Onsager's bound for 10 line charges in a round harmonic trap

10 classical line charges (or point vortices) move in a plane, each of charge q = 1. A pair at distance r has the energy −qq′ ln r, and the trap gives each particle ρ²/2, where ρ is its distance from the centre. Enclose the lowest energy E₀.

Bounds are rounded outwards (lower ones down, upper ones up). Gaps come from the printed bounds.

Onsager's idea is to smear each charge over a disc of radius a. By Newton's theorem that can only lower the repulsions, and it adds the self-energy q²(1/8 − ½ ln a). The result is a charged fluid, whose energy is convex in its density, so it can't lie below the fluid's equilibrium.

The fluid. A layer that encloses the charge y balances at ρ² = y, and adds (y/2)(1 − ln y) per unit charge, whose integral is y²(3/8 − ¼ ln y). Here y runs from 0 to 10, so ρ runs from 0 to 3.1623 and the energy is −20.065.

Smearing also raises a particle's trap energy by (1/4)qa². The two costs are least at a² = q, when the disc has the fluid's density, and then total q²(3/8 − ½ ln a). So a = 1, and with the unrounded a each particle costs 0.375. Subtracting 3.750 gives E₀ ≥ −23.815.

The best of 300 numerical descents gives −23.815 ≤ E₀ ≤ −23.696. Its particles lie at these ρ:
fluid | crystal | 2a | median distance to the nearest particle
0.00–3.16 | 2 at 0.75, 8 at 2.27–2.41 | 2.00 | 1.65

Overlapping discs account for 16.0% of the gap (uncertified, from unrounded values): 13 pairs within 2.00, the closest at 1.50. The rest is the smeared crystal's energy above the fluid's. Relative to Σq² = 10, the gap is 1.2%. Other shapes, each at its best size, do no better:
smearing | lower bound | gap
hollow rings | −24.298 | 6.0%
Gaussian clouds | −24.008 | 3.1%